Bounds on the strength of the ¹Ag → ¹Bu line of pentalene

Pentalene, C₈H₆, has the SMILES C1=CC2=CC=CC2=C1, whose order numbers its heavy atoms. It is held planar, with these (y, z) in Å and their images under (y, z) → (−y, −z): C1 (−0.07, 2.17), C2 (−1.18, 1.40), C3 (−0.73, 0), C4 (−1.14, −1.30). Hydrogens lie on the outer bisectors, with C–H = 1.09 Å. Ĥ is the Coulomb Hamiltonian of 8 π electrons (46 more are frozen) in 8 orbitals: π₁² π₂² π₃² π₄² of Hartree–Fock (RHF) in cc-pVDZ, and the 4 virtual π combinations closest to the STO-3G space. Its rounded integrals define a finite-basis problem, not the continuum one. Energies are in mEh, with totals counted from E(RHF) = −306.369 Eh. The Fock levels are π₁ −526 (21% each on C3 and C7), π₂ −411 (25% each on C1 and C5), π₃ −328 (24% each on C4 and C8), π₄ −273 (19% each on C1 and C5), π₅ 106 (21% each on C4 and C8), π₆ 315 (25% each on C1 and C5), π₇ 404 and π₈ 419 (32% each on C3 and C7). Percentages are uncertified weights of orbitals on atoms and, below, of vectors in excitations i → a of the RHF determinant (only the largest are listed). The active orbitals are then relaxed to minimize the mean energy of the two states below (CASSCF), and keep their names.

ψ₀ is the lowest of 900 ¹Ag states and ψ₁ the lowest of 864 ¹Bu states (in C₂h), ω above it. Bound T = |⟨ψ₁|Σy|ψ₀⟩|, with the sum over electrons, in bohr, and this component's oscillator strength f = ⅔ωT² (ω in Eh), given sharp floors under the next level of each symmetry. The trial pairs φ₀, φ₁ start from the determinant with RHF's occupations and its best combination of single excitations (rank 0/1), and are improved by the Ritz method in their Krylov spaces. Bounds are rounded outwards. Widths are taken from the printed bounds; other table entries, intermediate steps and diagnostics use unrounded values.

As an exception, the bounds on f come from the printed ones on T and ω. The sines s₀ and s₁ and the margin e are rounded up.

ψ₁ is 27% π₃ π₄ → π₅², 23% π₃ → π₅ and 15% π₂ → π₅. The second levels, rounded down and proved by untimed Cholesky factorizations, are β = −14 for ¹Ag (42% π₄ → π₅) and 109 for ¹Bu (39% π₃ → π₅). Filling the highest eigenvalues of y in these orbitals, 2.31, 2.21, 1.39 and 0.12, with 8 electrons gives ‖Σy‖ ≤ 12.1.

A trial state with mean energy E and spread σ is within an angle tan θ ≤ σ/(β − E) of its target; call the resulting sines s₀ and s₁. Let t = |⟨φ₁|Σy|φ₀⟩|, and let Δ_j = √(‖Σy φ_j‖² − t²) be the size of whatever else the operator makes of φ_j. Splitting each ψ along and across its φ, Cauchy–Schwarz puts T within e = s₁Δ₀ + s₀Δ₁ + s₀s₁‖Σy‖ of t cos θ₀ cos θ₁.

At Krylov 24, tan θ₀ ≤ 0.02372/(−14 + 110.3145) and tan θ₁ ≤ 0.5106/(109 − 64.3083), so s₀ = 0.000247 and s₁ = 0.0115. There t = 0.2040, Δ₀ = 2.18 (28% π₃ → π₇ and 22% π₂ → π₅) and Δ₁ = 2.39 (14% π₃ π₄ → π₅ π₆ and 9.5% π₁ → π₅). So e = 0.0115×2.18 + 0.000247×2.39 + 0.000247×0.0115×12.1 ≈ 0.026, and T lies between 0.9999×0.2040 − e and 0.2040 + e, in [0.178, 0.230]. Temple's corrections σ²/(β − E) are 5.84×10⁻⁶ and 0.00583, which put ω in [174.616, 174.623] about E₁ − E₀ = 174.6228.
trial pair | dimensions | ms | t | Δ₀ | Δ₁ | s₀ | s₁ | T | ω | f
rank 0/1 | 1/8 | 0.2 | 0.2018 | 2.83 | 3.29 | no bound, as E > β | – | – | – | –
Krylov 2 | 2/2 | 2 | 0.1653 | 2.36 | 2.82 | no bound, as E > β | – | – | – | –
Krylov 4 | 4/4 | 3 | 0.1174 | 2.20 | 2.58 | 0.418 | 0.992 | [0, 8.4] | [−427, 225] | ≤ 11
Krylov 6 | 6/6 | 4 | 0.07607 | 2.20 | 2.45 | 0.202 | 0.930 | [0, 4.9] | [36, 198] | [0, 3.2]
Krylov 8 | 8/8 | 5 | 0.07030 | 2.20 | 2.39 | 0.116 | 0.826 | [0, 3.4] | [114, 188] | [0, 1.5]
Krylov 12 | 12/12 | 8 | 0.1905 | 2.18 | 2.39 | 0.0407 | 0.677 | [0, 2.1] | [142, 178] | [0, 0.53]
Krylov 16 | 16/16 | 10 | 0.2230 | 2.17 | 2.40 | 0.00906 | 0.183 | [0, 0.67] | [173.2, 174.8] | [0, 0.053]
Krylov 24 | 24/24 | 15 | 0.2040 | 2.18 | 2.39 | 0.000247 | 0.0115 | [0.178, 0.230] | [174.616, 174.623] | [0.0036, 0.0062]

At Krylov 24, 98% of e comes from the upper state's angle alone; the upper state is 45 below its β, and the lower one 96. T's interval, of first order in the errors, is 25% of its middle wide, while ω's, of second order, is 0.0040%. This space has no diffuse or outer correlating orbitals, so the real line can lie far from the model's. The starting pair gives f = 0.00525, inside the enclosure.